Three lower bounds compared for a linear-plus-cubic potential in three dimensions

(a) A particle in three dimensions has H = −∇² + V with V = r³/2 + r/4 (ħ²/2m = 1). E₀ is its lowest energy with angular momentum ℓ = 1. Bound E₀ by a solvable potential, by a factorization and by Temple's inequality.
(b) As in (a), with V = r³/2 + 9r.

Bounds are rounded outwards (lower ones down, upper ones up), and energy variances are rounded up. Gaps, percentages and ratios of misses come from the rounded numbers as printed.

(a) Writing ψ = rYf(r), with Y a spherical harmonic, makes f a radial function in 5 dimensions, with ∇²f = f″ + 4f′/r and weight r⁴.

The harmonic potential V₀ = 81r²/64 has levels eₙ = (9/8)(4n + 5). Since
  V − V₀ + 4/5 = r³/2 − 81r²/64 + r/4 + 4/5 = (r − 8/5)²(r/2 + 91/320) + (1/20)(r − 6/5)² ≥ 0
min–max gives E₀ ≥ 45/8 − 4/5 = 193/40.

For real W(r), integrating ‖f′ + Wf‖² by parts gives H = A†A + U, with A = d/dr + W and U = V + div W − W², where div W = W′ + 4W/r (it is enough to treat f that vanish near r = 0). As A†A ≥ 0, E₀ ≥ inf U, and a number lies under U if the difference can be written with no negative term. With W = kr + b + a/r, U = r³/2 − k²r² + (1/4 − 2bk)r − 2ak − b² + 5k + (4b − 2ab)/r + (3a − a²)/r², and inf U is largest near a = 0.306, b = −0.649 and k = 1.42. For W = 17r/12 − 2/3 + 1/(3r),
  div W = 85/12 − 8/(3r) + 1/r² and W² = 289r²/144 − 17r/9 + 25/18 − 4/(9r) + 1/(9r²)
  U = r³/2 − 289r²/144 + 77r/36 + 205/36 − 20/(9r) + 8/(9r²)
  r²(U − 249/50) = r⁵/2 − 289r⁴/144 + 77r³/36 + 643r²/900 − 20r/9 + 8/9 = (r − 5/6)²[(r − 5/3)²(r/2 + 53/144) + (1/8)(r − 47/36)² + 2239/432000] + (151/10125)(r − 65/48)² ≥ 0
so E₀ ≥ 249/50 = 4.98.

Let E₁ be the next level in this sector. The harmonic potential V₀ = 16r²/9 has levels eₙ = (4/3)(4n + 5). Since
  V − V₀ + 14/5 = r³/2 − 16r²/9 + r/4 + 14/5 = (r − 7/3)²(r/2 + 55/112) + (65/1008)(r − 7/5)² ≥ 0
min–max gives E₁ ≥ 12 − 14/5 = 46/5. If E₁ ≥ ρ, then (H − E₀)(H − ρ) ≥ 0, so a state of mean energy η < ρ and variance σ² gives Temple's bounds η − σ²/(ρ − η) ≤ E₀ ≤ η.

For f = φ = r^(3/2) e^(−3r), (H + 9)f = (r³/2 + r/4 + 21/r − 27/(4r²))φ. Averaging over the normalized φ², ⟨rⁿ⁺¹⟩/⟨rⁿ⟩ = (n + 8)/6, so ⟨1/r⁴⟩ = 54/35, ⟨1/r³⟩ = 36/35, ⟨1/r²⟩ = 6/7, ⟨1/r⟩ = 6/7, ⟨r⟩ = 4/3, ⟨r²⟩ = 2, ⟨r³⟩ = 10/3, ⟨r⁴⟩ = 55/9 and ⟨r⁶⟩ = 715/27. Then
  (f, (H + 9)f) = ⟨r³/2 + r/4 + 21/r − 27/(4r²)⟩ = 5/3 + 1/3 + 18 − 81/14 = 199/14
  ‖(H + 9)f‖² = ⟨r⁶/4 + r⁴/4 + 337r²/16 − 27r/4 + 21/2 − 27/(8r) + 441/r² − 567/(2r³) + 729/(16r⁴)⟩ = 715/108 + 55/36 + 337/8 − 9 + 21/2 − 81/28 + 378 − 1458/5 + 19683/280 = 38854/189
so η = −9 + 199/14 = 73/14 and σ² = 38854/189 − (199/14)² < 3.54. Thus E₀ ≥ 73/14 − 3.54/(46/5 − 73/14) = 28163/6510 > 4.326.

So 4.980 ≤ E₀ ≤ 5.215, a gap of 4.7% of the height above the bottom of the well. Numerically (uncertified) E₀ ≈ 5.0466. On the same scale the lower bounds 4.825, 4.980 and 4.326 miss it by 4.4%, 1.3% and 14%, and the upper by 3.3%. Here the factorization comes 0.2216/0.0666 ≈ 3.3 times closer than the solvable potential.

(b) The isotonic potential V₀ = 841r²/225 − 8/(9r²) has levels eₙ = (29/15)(4n + 13/3). Since
  r²(V − V₀ − 257/40) = r⁵/2 − 841r⁴/225 + 9r³ − 257r²/40 + 8/9 = (r − 3/4)²[(1/2)r(r − 10/3)² + (412/1215)(r − 2)² + 2r/135 + 272/1215] + 157r⁴/24300 + 521r³/38880 ≥ 0
min–max gives E₀ ≥ 377/45 + 257/40 = 5329/360.

With W = br + a, U = r³/2 − b²r² + (9 − 2ab)r + 5b − a² + 4a/r, and inf U is largest near a = 0.503 and b = 1.79. For W = 9r/5 + 12/25,
  div W = 9 + 48/(25r) and W² = 81r²/25 + 216r/125 + 144/625
  U = r³/2 − 81r²/25 + 909r/125 + 5481/625 + 48/(25r)
  r(U − 9473/625) = r⁴/2 − 81r³/25 + 909r²/125 − 3992r/625 + 48/25 = (r − 4/5)²[(1/2)(r − 61/25)² + 9/1250] + (8/125)(r − 2/5)² ≥ 0
so E₀ ≥ 9473/625 > 15.15.

The isotonic potential V₀ = 225r²/64 − 63/(64r²) has levels eₙ = (15/8)(4n + 17/4). Since
  r²(V − V₀ − 53/8) = r⁵/2 − 225r⁴/64 + 9r³ − 53r²/8 + 63/64 = (r − 3/4)²[(1/2)r(r − 177/64)² + 6111r/8192 + 7/4] + 37r²/1024 + 111r/2048 ≥ 0
min–max gives E₁ ≥ 495/32 + 53/8 = 707/32 > 22.

For f = φ = e^(−5r/2), (H + 25/4)f = (r³/2 + 9r + 10/r)φ. Averaging over the normalized φ², ⟨rⁿ⁺¹⟩/⟨rⁿ⟩ = (n + 5)/5, so ⟨1/r²⟩ = 25/12, ⟨1/r⟩ = 5/4, ⟨r⟩ = 1, ⟨r²⟩ = 6/5, ⟨r³⟩ = 42/25, ⟨r⁴⟩ = 336/125 and ⟨r⁶⟩ = 6048/625. Then
  (f, (H + 25/4)f) = ⟨r³/2 + 9r + 10/r⟩ = 21/25 + 9 + 25/2 = 1117/50
  ‖(H + 25/4)f‖² = ⟨r⁶/4 + 9r⁴ + 91r² + 180 + 100/r²⟩ = 1512/625 + 3024/125 + 546/5 + 180 + 625/3 = 982771/1875
so η = −25/4 + 1117/50 = 1609/100 and σ² = 982771/1875 − (1117/50)² < 25.1. Thus E₀ ≥ 1609/100 − 25.1/(22 − 1609/100) > 11.84.

So 15.15 ≤ E₀ ≤ 16.09, a gap of 6.1% of the height above the bottom of the well. Numerically (uncertified) E₀ ≈ 15.307. On the same scale the lower bounds 14.80, 15.15 and 11.84 miss it by 3.3%, 1.0% and 23%, and the upper by 5.1%. Here the factorization comes 0.507/0.157 ≈ 3.2 times closer than the solvable potential.